Order of two Bloch levels at Γ in a hexagonal lattice with plane group p6

A particle in the infinite continuum has H = −∇² + V, with

V = −C₁ + 0.5 C₂ + 0.8 C₃
C₁ = cos(2x − y) + cos(x − 2y) + cos(x + y)
C₂ = cos(3x − y) + cos(2x − 3y) + cos(x + 2y)
C₃ = cos(3x − 2y) + cos(2x + y) + cos(x − 3y)

The coordinates are the phases bᵢ·r of the cell's reciprocal basis, so ∇² = ∂x² + ∂x∂y + ∂y², with energies in units of ħ²b₁²/2m. Reciprocal vectors G = (h, j) have integer entries, and |G|² = h² + hj + j².

At Bloch vector k = (0, 0), sector A is odd under (x, y) → (y, −x + y). Sector B is even under (y, −x + y). Bound their lowest levels, E_A and E_B, and Δ = E_B − E_A.

Bounds are rounded outwards (lower ones down, upper ones up), and each term in a sum's upper bound is rounded up. Percentages, and bounds on Δ for this V, come from the printed numbers.

Term by term V ≥ −(1×3 + 0.5×3 + 0.8×3) = −6.9, and subdividing the cell proves V ≥ v = −4.96.

Sector A has symmetrized waves of kinetic energy 1, 3, 4, …, of which nine are needed.

function | kinetic energy t | mean square
f₁ = sin x − sin y − sin(x − y) | 1 | 3/2
f₂ = sin(2x − y) − sin(x − 2y) − sin(x + y) | 3 | 3/2
f₃ = sin 2x − sin 2y − sin(2x − 2y) | 4 | 3/2
f₄ = sin(3x − y) − sin(2x − 3y) − sin(x + 2y) | 7 | 3/2
f₅ = sin(3x − 2y) − sin(2x + y) − sin(x − 3y) | 7 | 3/2
f₆ = sin 3x − sin 3y − sin(3x − 3y) | 9 | 3/2
f₇ = sin(4x − 2y) − sin(2x − 4y) − sin(2x + 2y) | 12 | 3/2
f₈ = sin(4x − y) − sin(3x − 4y) − sin(x + 3y) | 13 | 3/2
f₉ = sin(4x − 3y) − sin(3x + y) − sin(x − 4y) | 13 | 3/2

C₁f₁ = f₁ − f₃ + (1/2) f₄ − (1/2) f₅
C₂f₁ = −(1/2) f₂ + (1/2) f₃ + (1/2) f₅ − (1/2) f₆ − (1/2) f₇ + (1/2) f₈
C₃f₁ = (1/2) f₂ + (1/2) f₃ − (1/2) f₄ − (1/2) f₆ + (1/2) f₇ − (1/2) f₉
Vf₁ = −f₁ + 0.15 f₂ + 1.65 f₃ − 0.9 f₄ + 0.75 f₅ − 0.65 f₆ + 0.15 f₇ + 0.25 f₈ − 0.4 f₉

So f₁ has energy θ = 1 − 1 = 0, and squared couplings (after normalization) w₂ = 0.15² = 0.0225, w₃ = 1.65² = 2.7225, w₄ = 0.9² = 0.81, w₅ = 0.75² = 0.5625, w₆ = 0.65² = 0.4225, w₇ = 0.15² = 0.0225, w₈ = 0.25² = 0.0625 and w₉ = 0.4² = 0.16. W = V − v is nonnegative with mean 3.96 in f₁, so Cauchy–Schwarz gives W ≥ |Wf₁⟩⟨Wf₁|/⟨f₁, Wf₁⟩ (Aronszajn). This rank-one term lifts the lowest level of −∇² + v from −3.96 to at least E, for any E between that and the next level, −1.96, at which Σ w/(t + v − E) ≤ 3.96²/(E + 3.96) − 3.96. At E = −1.99 the left side is 0.0225/0.03 + 2.7225/1.03 + 1.3725/4.03 + 0.4225/6.03 + 0.0225/9.03 + 0.2225/10.03 ≤ 0.750 + 2.644 + 0.341 + 0.071 + 0.003 + 0.023 = 3.832 and the right is at least 4, so E_A ≥ −1.99. V averages 0 in f₃, so f₁ + u f₃ has energy (3.3 u + 4 u²)/(1 + u²), and u = −0.36 gives E_A ≤ −0.59.

Sector B starts at t = 0, 1, 3, …, of which four are needed.

function | t | mean square
g₁ = 1 | 0 | 1
g₂ = cos(2x − y) + cos(x − 2y) + cos(x + y) | 3 | 3/2
g₃ = cos(3x − y) + cos(2x − 3y) + cos(x + 2y) | 7 | 3/2
g₄ = cos(3x − 2y) + cos(2x + y) + cos(x − 3y) | 7 | 3/2

C₁g₁ = g₂
C₂g₁ = g₃
C₃g₁ = g₄
Vg₁ = −g₂ + 0.5 g₃ + 0.8 g₄

Here θ = 0, and w₂ = 1²×(3/2) = 1.5, w₃ = 0.5²×(3/2) = 0.375 and w₄ = 0.8²×(3/2) = 0.96. Now W has mean 4.96, and E = −3.97 lies between −4.96 and −3.96. The sum is 1.5/2.01 + 1.335/6.01 ≤ 0.747 + 0.223 = 0.970, against 4.96²/0.99 − 4.96 ≥ 19.89, so E_B ≥ −3.97. V averages −1 in g₂, so g₁ + u g₂ has energy (−3 u + 3 u²)/(1 + 1.5 u²), and u = 0.39 gives E_B ≤ −0.58.

So far −3.38 ≤ Δ ≤ 1.41, which leaves the order open. Now let P project on a sector's n functions of least kinetic energy, listed above or not. Ritz's upper bound ignores the rest. Schur's lower bound keeps the couplings to them, but lowers V to −4.96 among them. Aronszajn's lowers W = V + 4.96 ≥ 0 to WP(PWP)⁻¹PW, and also bounds the second level, which Temple's inequality needs.

sector | n | Ritz (upper) | Schur | Aronszajn | Temple | (upper − best lower)/splitting | time
A | 1 | 0.00 | −2.38 | −1.99 | no bound | 1634% | 4 ms
A | 3 | −0.59 | −1.26 | −1.14 | −1.65 | 452% | 3 ms
A | 7 | −0.876 | −0.981 | −0.970 | −1.090 | 77% | 3 ms
A | 16 | −0.9488 | −0.9499 | −0.9499 | −0.9546 | 0.90% | 4 ms
A | 37 | −0.94972853 | −0.94972869 | −0.94972868 | −0.94973043 | 0.00012% | 5 ms
B | 1 | 0.00 | −3.97 | −3.97 | no bound | 3260% | 3 ms
B | 3 | −0.70 | −1.63 | −1.44 | no bound | 608% | 3 ms
B | 7 | −1.017 | −1.099 | −1.089 | −1.856 | 59% | 3 ms
B | 16 | −1.07067 | −1.07165 | −1.07161 | −1.09595 | 0.77% | 4 ms
B | 36 | −1.07149641 | −1.07149666 | −1.07149666 | −1.07151122 | 0.00021% | 6 ms

Hence −0.12176813 ≤ Δ ≤ −0.12176773, and B is lower. Among all the levels at this k (uncertified), E_A is band 2 and E_B is band 1.

First-order perturbation theory gives Δ = 0, missing the splitting. Second order gives 0 − 0.0225/2 − 2.7225/3 − 1.3725/6 − 0.4225/8 − 0.0225/11 − 0.2225/12 ≈ −1.2209 for A, which is provably too low, by about 223% of |Δ|. For B it gives 0 − 1.5/3 − 1.335/7 ≈ −0.6907, which is provably too high, by about 313% of |Δ|.

By Hellmann–Feynman, ⟨C⟩ is a level's slope in that term's amplitude. Every term has mean 0 in g₁. The means in the converged states are uncertified, and the last column is proved.

term | mean in f₁ | in state A | in state B | Δ without the term
C₁ | 1 | 1.90 | 1.67 | [−0.941, −0.940]
C₂ | 0 | −0.54 | −0.48 | [−0.156, −0.155]
C₃ | 0 | −0.58 | −0.53 | [−0.177, −0.176]